The zero-point energy of springs on a graph of six sites and eight bonds

Each site has a position x and a momentum p = −i∂/∂x. Enclose the lowest eigenvalue E₀ of
  (a) 2H = Σ pᵢ² + 3x₁² + 3x₂² + 4x₃² + 4x₄² + 2x₅² + 2x₆² + (x₁ − x₂)² + (x₂ − x₃)² + (x₂ − x₄)² + (x₂ − x₅)² + (x₂ − x₆)² + (x₃ − x₆)² + (x₄ − x₅)² + (x₅ − x₆)²
  (b) 2H = Σ pᵢ² + 3x₁² + 3x₂² + 4x₃² + 4x₄² + 3x₅² + 3x₆² + 2(x₁ − x₂)² + 2(x₂ − x₃)² + 2(x₂ − x₄)² + 2(x₂ − x₅)² + 2(x₂ − x₆)² + 3(x₃ − x₆)² + 3(x₄ − x₅)² + 4(x₅ − x₆)²

Bounds are rounded outwards (lower ones down, upper ones up), and the rounded matrix W has its diagonal lowered where the proof needs it. Percentages come from the rounded numbers as printed.

(a) The potential is xᵀKx/2, with K = [[4, −1, 0, 0, 0, 0], [−1, 8, −1, −1, −1, −1], [0, −1, 6, 0, 0, −1], [0, −1, 0, 6, −1, 0], [0, −1, 0, −1, 5, −1], [0, −1, −1, 0, −1, 5]]. Dropping the springs gives E₀ ≥ 2 + √2 + √3 ≥ 5.1462, and a product of Gaussians gives E₀ ≤ ½Σ√Kᵢᵢ = 1 + √2 + √5 + √6 ≤ 7.0998. The exact answer is ½ tr √K, so let W be a rounded, symmetric √K. With A = ∇ + Wx and R = K − W², 2H = A†·A + ΣWᵢᵢ + xᵀRx. If R is diagonally dominant then R ⪰ 0, and ½ tr W is a lower bound. The energy of the state exp(−xᵀWx/2) exceeds that by ¼ tr(RW⁻¹), which is at most (tr R)/(4w) if W ⪰ w > 0.

Take W = [[1.9, −0.2, 0, 0, 0, 0], [−0.2, 2.7, −0.2, −0.2, −0.2, −0.2], [0, −0.2, 2.3, 0, 0, −0.2], [0, −0.2, 0, 2.3, −0.2, 0], [0, −0.2, 0, −0.2, 2, −0.2], [0, −0.2, −0.2, 0, −0.2, 2]].
Then R = [[0.35, −0.08, −0.04, −0.04, −0.04, −0.04], [−0.08, 0.51, −0.04, −0.04, −0.14, −0.14], [−0.04, −0.04, 0.63, −0.04, −0.08, −0.18], [−0.04, −0.04, −0.04, 0.63, −0.18, −0.08], [−0.04, −0.14, −0.08, −0.18, 0.88, −0.24], [−0.04, −0.14, −0.18, −0.08, −0.24, 0.88]], whose diagonal dominates by 0.11, 0.07, 0.25, 0.25, 0.2, 0.2. So E₀ ≥ 6.6. Gershgorin's discs give w = 1.4, and E₀ ≤ 6.6 + 3.88/(4·1.4) = 1021/140 ≤ 7.2929, which does not improve on the earlier upper bound.

Take W = [[1.9, −0.2, 0, 0, 0, 0], [−0.2, 2.7, −0.2, −0.2, −0.2, −0.2], [0, −0.2, 2.35, 0, 0, −0.25], [0, −0.2, 0, 2.35, −0.25, 0], [0, −0.2, 0, −0.25, 2.1, −0.25], [0, −0.2, −0.25, 0, −0.25, 2.1]].
Then R = [[0.35, −0.08, −0.04, −0.04, −0.04, −0.04], [−0.08, 0.51, −0.04, −0.04, −0.14, −0.14], [−0.04, −0.04, 0.375, −0.04, −0.1025, 0.0725], [−0.04, −0.04, −0.04, 0.375, 0.0725, −0.1025], [−0.04, −0.14, −0.1025, 0.0725, 0.425, 0.01], [−0.04, −0.14, 0.0725, −0.1025, 0.01, 0.425]], whose diagonal dominates by 0.11, 0.07, 0.08, 0.08, 0.06, 0.06. So E₀ ≥ 6.75. Gershgorin's discs give w = 1.4, and E₀ ≤ 6.75 + 2.46/(4·1.4) = 2013/280 ≤ 7.1893, which does not improve on the earlier upper bound.

Hence 6.75 ≤ E₀ ≤ 7.0998, a gap of 18% of the upper bound on what the springs add (7.0998 − 5.1462 = 1.9536). Numerically (uncertified) E₀ ≈ 7.0190, so the lower bound has 77% of the slack.

(b) Now K = [[5, −2, 0, 0, 0, 0], [−2, 13, −2, −2, −2, −2], [0, −2, 9, 0, 0, −3], [0, −2, 0, 9, −3, 0], [0, −2, 0, −3, 12, −4], [0, −2, −3, 0, −4, 12]]. Without springs, E₀ ≥ 2 + 2√3 ≥ 5.4641, and a product of Gaussians gives E₀ ≤ ½Σ√Kᵢᵢ = 3 + 2√3 + √5/2 + √13/2 ≤ 9.3850.

Keeping only the diagonal and the bonds, take W = [[2, −0.4, 0, 0, 0, 0], [−0.4, 3.3, −0.3, −0.3, −0.4, −0.4], [0, −0.3, 2.7, 0, 0, −0.5], [0, −0.3, 0, 2.7, −0.5, 0], [0, −0.4, 0, −0.5, 3.1, −0.6], [0, −0.4, −0.5, 0, −0.6, 3.1]].
Then R = [[0.84, 0.12, −0.12, −0.12, −0.16, −0.16], [0.12, 1.45, −0.4, −0.4, 0.17, 0.17], [−0.12, −0.4, 1.37, −0.09, −0.42, −0.22], [−0.12, −0.4, −0.09, 1.37, −0.22, −0.42], [−0.16, 0.17, −0.42, −0.22, 1.62, −0.44], [−0.16, 0.17, −0.22, −0.42, −0.44, 1.62]], whose diagonal dominates by 0.16, 0.19, 0.12, 0.12, 0.21, 0.21. So E₀ ≥ 8.45. Gershgorin's discs give w = 1.5, and E₀ ≤ 8.45 + 8.27/(4·1.5) = 5897/600 ≤ 9.8284, which does not improve on the earlier upper bound.

Take W = [[2.16, −0.36, −0.02, −0.02, −0.02, −0.02], [−0.36, 3.48, −0.34, −0.34, −0.36, −0.36], [−0.02, −0.34, 2.88, −0.04, −0.08, −0.5], [−0.02, −0.34, −0.04, 2.88, −0.5, −0.08], [−0.02, −0.36, −0.08, −0.5, 3.3, −0.62], [−0.02, −0.36, −0.5, −0.08, −0.62, 3.3]].
Then R = [[0.2032, 0.0024, −0.034, −0.034, −0.0444, −0.0444], [0.0024, 0.2696, −0.0672, −0.0672, 0.0132, 0.0132], [−0.034, −0.0672, 0.3316, 0.0344, 0.0416, −0.0856], [−0.034, −0.0672, 0.0344, 0.3316, −0.0856, 0.0416], [−0.0444, 0.0132, 0.0416, −0.0856, 0.3392, −0.118], [−0.0444, 0.0132, −0.0856, 0.0416, −0.118, 0.3392]], whose diagonal dominates by 0.044, 0.1064, 0.0688, 0.0688, 0.0364, 0.0364. So E₀ ≥ 9. Gershgorin's discs give w = 1.72, and E₀ ≤ 9 + 1.8144/(4·1.72) ≤ 9.2638.

Hence 9 ≤ E₀ ≤ 9.2638, a gap of 6.9% of the upper bound on what the springs add (9.2638 − 5.4641 = 3.7997). Numerically E₀ ≈ 9.1488, so the lower bound has 56% of the slack.